Intermediate Hamiltonians for a stretched-exponential well in two dimensions

In the continuum in two dimensions, H = −∇² + V(r) (ħ = 1, mass ½), with V(r) = −5e^(−√r). Bound the lowest level E with |m| = 1 and with |m| = 2, by splitting off a solvable Coulomb Hamiltonian H₀ and projecting the rest on N functions. Errors, in brackets, are relative to the binding energy.

Bounds are rounded outwards (lower ones down, upper ones up), and the Sturmians' κ and Z in the safe direction. Errors come from the printed numbers.

Write H = H₀ + W with W > 0. By Cauchy–Schwarz, W ≥ Σ|i⟩(B⁻¹)ᵢⱼ⟨j| for any N functions, where Bᵢⱼ = ⟨i|1/W|j⟩. Bazley takes H₀'s lowest eigenstates, so the levels are bounded below by those of an N×N matrix, but capped at the first level of H₀ that is left out. Ritz's upper bound uses ⟨i|W|j⟩ in place of B⁻¹. Integrals and eigenvalues are enclosed in interval arithmetic, and errors are measured from the middle of a validated node count's interval. The tables give that matrix's lowest eigenvalue, the cap, and the resulting bounds.

For |m| = 1, −0.58856565 < E < −0.58856564, and the next level is between −0.2055 and −0.2054. The base potential −2.8/r leaves W = 2.8/r − 5e^(−√r). H₀'s levels begin −196/225, −0.3136 and −0.16, and its first two reduced radial functions are r^(3/2) e^(−14r/15) and (1 − 28r/75)r^(3/2) e^(−14r/25). In the first, ⟨1/W⟩ ≈ 10.8317, whose inverse 0.0923216 replaces ⟨W⟩ ≈ 0.454098. For N = 2, with normalized functions, B ≈ [[10.83170, −7.263214], [−7.263214, 24.35056]] and B⁻¹ ≈ [[0.115403, 0.0344222], [0.0344222, 0.0513342]].
N | matrix's lowest | cap | lower | Ritz | lower, next level
1 | −0.7788 | −0.3136 | −0.779 (32%) | −0.417 (29%) | −0.314 (53%)
2 | −0.7581 | −0.16 | −0.759 (29%) | −0.514 (13%) | −0.260 (27%)
3 | −0.7508 | −196/2025 | −0.751 (28%) | −0.527 (10%) | −0.260 (27%)
4 | −0.7475 | −196/3025 | −0.748 (27%) | −0.532 (9.6%) | −0.260 (27%)
6 | −0.7447 | −196/5625 | −0.745 (27%) | −0.535 (9.1%) | −0.260 (27%)

The deeper base −11/r, tuned for N = 6, has the levels −121/9, −4.84 and −121/49. In its lowest state, ⟨1/W⟩ ≈ 0.0570788, whose inverse 17.5196 replaces ⟨W⟩ ≈ 24.4051. For N = 2, with normalized functions, B ≈ [[0.0570788, −0.0234113], [−0.0234113, 0.188714]] and B⁻¹ ≈ [[18.4589, 2.28995], [2.28995, 5.58311]].
N | matrix's lowest | cap | lower | Ritz | lower, next level
1 | 4.075 | −4.84 | −4.84 (722%) | 11.0 (1970%) | −4.84 (2260%)
2 | −0.2525 | −121/49 | −2.47 (320%) | −0.028 (95%) | −2.47 (1100%)
3 | −0.5784 | −121/81 | −1.494 (154%) | −0.565 (4.0%) | −1.50 (630%)
4 | −0.58977 | −1 | −1.000 (70%) | −0.5874 (0.20%) | −1.000 (387%)
6 | −0.58978 | −121/225 | −0.5898 (0.21%) | −0.5875 (0.18%) | −0.538 (162%)
The cap sets the lower bound on E at N = 1, 2, 3 and 4.

Bound Coulomb states are not complete, but the Sturmians Sₙ, which are r^(3/2) e^(−κr) times Laguerre polynomials orthonormal in the weight 1/r, are. With a base −Z/r, they make H₀ + κ² diagonal, with entries 2κ(n + 1.5) − Z for n = 0, 1, …. Projecting W on Sₙ/r then proves E ≥ −κ² if that diagonal plus B⁻¹ is positive, and no omitted entry is negative. Any Z ≥ 2.8 keeps W positive, and Z is taken about as large as the omitted entries allow. The Ritz column uses its own κ, at which −κ² is its result. For N = 1, κ = 0.7702 and Z = 3.8 give the entries −1.4894 and 0.051, and B⁻¹ ≈ 1.489497 lifts the first to 0.000097. For N = 2, κ = 0.767255 and Z = 5.3 give the entries −2.998235, −1.463725 and 0.070785. Then B ≈ [[0.329457088, −0.0374724633], [−0.0374724633, 0.338373020]], and the sum [[0.07578173, 0.3404260], [0.3404260, 1.529293]] has determinant 2.6×10⁻⁶.
N | κ | Z | lower | Sturmian Ritz | time
1 | 0.7702 | 3.8 | −0.5933 (0.80%) | −0.550 (6.6%) | 0.1 s
2 | 0.767255 | 5.3 | −0.58869 (0.021%) | −0.5849 (0.62%) | 0.2 s
3 | 0.76718105 | 6.9 | −0.5885668 (0.00020%) | −0.588502 (0.011%) | 0.5 s
From below, two Sturmians beat the best result with six bound states.

For |m| = 2, −0.265165897 < E < −0.265165896, and the next level is between −0.08545 and −0.08544. With the base −2.8/r, H₀'s levels begin −0.3136, −0.16 and −196/2025, and its first two reduced radial functions are r^(5/2) e^(−14r/25) and (1 − 4r/25)r^(5/2) e^(−2r/5). In the first, ⟨1/W⟩ ≈ 28.13372, whose inverse 0.0355445 replaces ⟨W⟩ ≈ 0.0513391. For N = 2, with normalized functions, B ≈ [[28.13372, 3.916886], [3.916886, 15.20759]] and B⁻¹ ≈ [[0.0368665, −0.00949539], [−0.00949539, 0.0682023]].
N | matrix's lowest | cap | lower | Ritz | lower, next level
1 | −0.2781 | −0.16 | −0.279 (5.2%) | −0.2622 (1.1%) | −0.1600 (87%)
2 | −0.2772 | −196/2025 | −0.278 (4.8%) | −0.2622 (1.1%) | −0.0968 (13%)
3 | −0.2771 | −196/3025 | −0.278 (4.8%) | −0.2622 (1.1%) | −0.0914 (7.0%)
4 | −0.2771 | −196/4225 | −0.278 (4.8%) | −0.2623 (1.1%) | −0.0913 (6.9%)
6 | −0.2771 | −196/7225 | −0.278 (4.8%) | −0.2623 (1.1%) | −0.0912 (6.7%)

The deeper base −8.6/r, tuned for N = 6, has the levels −2.9584, −1849/1225 and −1849/2025. In its lowest state, ⟨1/W⟩ ≈ 0.279541, whose inverse 3.57729 replaces ⟨W⟩ ≈ 4.49655. For N = 2, with normalized functions, B ≈ [[0.2795408, −0.1043008], [−0.1043008, 0.6432846]] and B⁻¹ ≈ [[3.80764, 0.617363], [0.617363, 1.65462]].
N | matrix's lowest | cap | lower | Ritz | lower, next level
1 | 0.6189 | −1849/1225 | −1.51 (469%) | 1.54 (681%) | −1.51 (1670%)
2 | −0.2134 | −1849/2025 | −0.914 (245%) | −0.177 (33%) | −0.914 (970%)
3 | −0.264754 | −1849/3025 | −0.612 (131%) | −0.26421 (0.36%) | −0.612 (616%)
4 | −0.2652277 | −1849/4225 | −0.438 (65%) | −0.265079 (0.033%) | −0.438 (413%)
6 | −0.2652292 | −1849/7225 | −0.265230 (0.024%) | −0.265091 (0.028%) | −0.256 (200%)
The cap sets the lower bound on E at N = 1, 2, 3 and 4.

With Sturmians, the entries are 2κ(n + 2.5) − Z. For N = 1, κ = 0.5172 and Z = 3.62 give the entries −1.034 and 0.0004, and B⁻¹ ≈ 1.03413 lifts the first to 0.00013. For N = 2, κ = 0.51538 and Z = 4.6 give the entries −2.0231, −0.99234 and 0.03842. Then B ≈ [[0.49379062, 0.016801283], [0.016801283, 0.43813194]], and the sum [[0.0046957, −0.077761], [−0.077761, 1.2931]] has determinant 0.000025.
N | κ | Z | lower | Sturmian Ritz | time
1 | 0.5172 | 3.62 | −0.2675 (0.88%) | −0.2619 (1.2%) | 0.1 s
2 | 0.51538 | 4.6 | −0.26562 (0.17%) | −0.2630 (0.82%) | 0.3 s
3 | 0.515005 | 5.6 | −0.265231 (0.025%) | −0.26433 (0.32%) | 0.5 s
4 | 0.5149496 | 6.6 | −0.2651731 (0.0027%) | −0.26500 (0.063%) | 0.7 s
6 | 0.514942633 | 8.7 | −0.265165916 (7.4×10⁻⁶%) | −0.2651645 (0.00053%) | 1.2 s
From below, four Sturmians beat the best result with six bound states.